Electrons at fillings 1/9, 1/3 and 1/2 of graphene's N = 3 Landau level, with softened Coulomb repulsion

Spin-polarized electrons on the infinite plane are confined to graphene's N = 3 Landau level, with ν particles per flux quantum. Lengths are in magnetic lengths ℓ, and energies in e²/ℓ. The Coulomb law is softened over a length 0.8. The pair potential is v(r) = 1/√(r² + 0.64), with transform v̂(k) = 2π exp(−0.8k)/k. The level's form factor is F = 1 − (5/4)x + (1/4)x² − (1/96)x³, with x = k². We bound ε, the least interaction energy per particle less the uniform mean field, in this projected model.

Bounds are rounded outwards: lower ones and their terms down, and upper ones (the trial states' energies) up. Gaps and percentages come from the printed numbers.

The guiding centres Rⱼ have a structure factor s = ⟨|Σⱼ exp(ik·Rⱼ)|²⟩/N ≥ 0, averaged over angles and without the mean density's peak. Write x = k² and [f] = ∫s f exp(−x/2) dx. A particle has on average aₘ = 2ν − 2(−1)ᵐ + [Lₘ] ≥ 0 partners of relative angular momentum m, with Laguerre's Lₘ(x). The statistics make aₘ = 0 for even m. With U = (1 − (5/4)x + (1/4)x² − (1/96)x³)² v̂/(4π), ε = ε₀ + [U]/2, where ε₀ = −½∫U exp(−x/2) dx = −0.20526, rounded down. Since s ≥ 0, any W ≤ U has [W] ≤ [U]. A certificate is a W whose moment the constraints bound from below. Interval arithmetic proves each inequality for all x > 0.

Those are the pair constraints. For three-fermion operators O, ⟨O†O + OO†⟩ ≥ 0 gives matrix conditions on the same unknowns. T2 is for a pair with odd m and a hole with angular momentum j about it, up to some m + j. Its diagonal is aₘ/4 + [ψ] ≥ 1, where ψ = 2(i!/(i + l)!) xˡ Lᵢ⁽ˡ⁾(x)² exp(−x/2), i = min(m, j) and l = |m − j|. T1 is for three particles, up to some total angular momentum, and starts with 3a₁ + a₃ ≥ 16 − 16/(3ν).

ν = 1/9.
W = 0.0258L₀ + 0.009L₁ + 0.0095L₂ + 0.0112L₃ + 0.0117L₄ + 0.0104L₅ + 0.0059L₆ + 0.0026L₇ = 0.0861 − 0.214x + 0.3604x²/2 − 0.371x³/6 + 0.2432x⁴/24 − 0.1004x⁵/120 + 0.0241x⁶/720 − 0.0026x⁷/5040 ≤ U

x | 0.5 | 1 | 2 | 3.9 | 7 | 9.5 | 15
U | 0.07641 | 0.00002 | 0.03881 | 0.02486 | 0.01956 | 0.1047 | 0.06513
W | 0.01703 | −0.00020 | 0.02167 | 0.02456 | −0.00953 | 0.1014 | −0.4824

So [W] = 0.0394 − 0.1722ν + 0.009a₁ + 0.0112a₃ + 0.0104a₅ + 0.0026a₇, and ε ≥ −0.20526 + 0.01013 = −0.19513.

ν = 1/3. Use T2 for m = 3 and j = 2, with ψ = (2/3)x(3 − 3x + (1/2)x²)² exp(−x/2). The optimum with pair constraints alone violates it, with a₃/4 + [ψ] = 0.868.
W = 0.00408L₀ − 0.00069L₂ + 0.0041625L₃ + 0.00326L₄ + 0.00153L₅ + 0.00054L₆ + 0.0001L₇ + 0.01025ψ = 0.0129825 − 0.0357375x + 0.0568575x²/2 − 0.0468025x³/6 + 0.02251x⁴/24 − 0.00687x⁵/120 + 0.00124x⁶/720 − 0.0001x⁷/5040 + 0.01025ψ ≤ U

x | 0.5 | 1 | 2 | 5.1 | 7 | 9.8 | 15
U | 0.07641 | 0.00002 | 0.03881 | 0.00235 | 0.01956 | 0.1141 | 0.06513
W | 0.00833 | −0.00021 | 0.01113 | 0.00229 | 0.01733 | 0.1139 | 0.06368

So [W] = 0.013045 − 0.025965ν + 0.0016a₃ + 0.00153a₅ + 0.0001a₇ + 0.01025(a₃/4 + [ψ] − 1), and ε ≥ −0.20526 + 0.00219 = −0.20307.

ν = 1/2. Use T2 for m = 3 and j = 2, with ψ = (2/3)x(3 − 3x + (1/2)x²)² exp(−x/2). The optimum with pair constraints alone violates it, with a₃/4 + [ψ] = 0.828.
W = 0.0009L₀ − 0.00151L₂ + 0.0024425L₃ + 0.00155L₄ + 0.00046L₅ + 0.00005L₆ + 0.00001L₇ + 0.00977ψ = 0.0039025 − 0.0131775x + 0.0206775x²/2 − 0.0145925x³/6 + 0.00495x⁴/24 − 0.00097x⁵/120 + 0.00012x⁶/720 − 0.00001x⁷/5040 + 0.00977ψ ≤ U

x | 0.5 | 1 | 2 | 4 | 7 | 10 | 16.1
U | 0.07641 | 0.00002 | 0.03881 | 0.02243 | 0.01956 | 0.1198 | 0.02447
W | 0.00630 | −0.00018 | 0.00729 | 0.00966 | 0.01955 | 0.1071 | 0.01978

So [W] = 0.005925 − 0.007805ν + 0.00046a₅ + 0.00001a₇ + 0.00977(a₃/4 + [ψ] − 1), and ε ≥ −0.20526 + 0.00101 = −0.20425.

Upper bounds come from Hartree–Fock states. Uniform occupation gives νε₀, and each density wave adds its direct energy less its exchange.

State | ν = 1/9 | ν = 1/3 | ν = 1/2
uniform occupation | −0.0228 | −0.0684 | −0.1026
stripes | −0.1500 (period 7.4) | −0.1822 (period 6.6) | −0.1900 (period 6.6)
triangular Wigner crystal | −0.1786 | −0.1765 | −0.1844
triangular crystal of 2-particle bubbles | −0.1369 | −0.1865 | −0.1842
triangular crystal of 3-particle bubbles | −0.0747 | −0.1879 | −0.1893
triangular crystal of 4-particle bubbles | – | −0.1764 | −0.1906
triangular crystal of 5-particle bubbles | – | −0.1576 | −0.1874

Optimized lower bounds follow, first from the pair constraints up to a given m, and last with one group of them left out.

Constraints | ν = 1/9 | ν = 1/3 | ν = 1/2 | Time
s ≥ 0 alone | −0.2053 | −0.2053 | −0.2053 | –
m ≤ 1 | −0.2053 | −0.2053 | −0.2053 | 0.1 s
m ≤ 3 | −0.2053 | −0.2053 | −0.2053 | 0.1 s
m ≤ 5 | −0.2030 | −0.2048 | −0.2052 | 0.08 s
m ≤ 7 | −0.1946 | −0.2036 | −0.2050 | 0.09 s
m ≤ 11 | −0.1872 | −0.2035 | −0.2048 | 0.2 s
m ≤ 15 | −0.1862 | −0.2035 | −0.2048 | 0.2 s
m ≤ 19 | −0.1861 | −0.2035 | −0.2048 | 0.3 s
pairs and T1 to 15 | −0.1861 | −0.2035 | −0.2020 | 0.4 s
pairs and T2 to 4 | −0.1861 | −0.2029 | −0.2047 | 0.2 s
pairs and T2 to 10 | −0.1861 | −0.2003 | −0.2015 | 0.6 s
pairs and T1 to 15 and T2 to 16 | −0.1861 | −0.1997 | −0.2011 | 1.6 s
m ≤ 19 without the statistics' zeros | −0.1862 | −0.2035 | −0.2050 | –
m ≤ 19 without aₘ ≥ 0 | −0.2053 | −0.2053 | −0.2053 | –

With gaps relative to the best trial state's gain over uniform occupation:
At ν = 1/9, −0.1861 ≤ ε ≤ −0.1786 (4.8%); T1 and T2 add nothing visible to the pair constraints.
At ν = 1/3, −0.1997 ≤ ε ≤ −0.1879 (9.9%); T1 and T2 close 24% of the gap that pairs leave.
At ν = 1/2, −0.2011 ≤ ε ≤ −0.1906 (12%); T1 and T2 close 26% of the gap that pairs leave.

The first amplitudes at the relaxations' optima are uncertified, and 0 means under 0.0005.

m | 1 | 3 | 5 | 7
pseudopotential Vₘ | 0.316 | 0.274 | 0.239 | 0.203
ν = 1/9: aₘ with pair constraints | 0 | 0 | 0 | 0
with T1 and T2 | 0 | 0 | 0 | 0
in the best trial state | 0 | 0.0007 | 0.01 | 0.06
ν = 1/3: aₘ with pair constraints | 1.64 | 0 | 0 | 0
with T1 and T2 | 1.38 | 0.32 | 0.21 | 1.00
in the best trial state | 1.51 | 0.60 | 0.45 | 0.94
ν = 1/2: aₘ with pair constraints | 2.17 | 1.40 | 0 | 2.40
with T1 and T2 | 2.04 | 1.21 | 1.19 | 1.93
in the best trial state | 1.92 | 1.53 | 1.59 | 1.75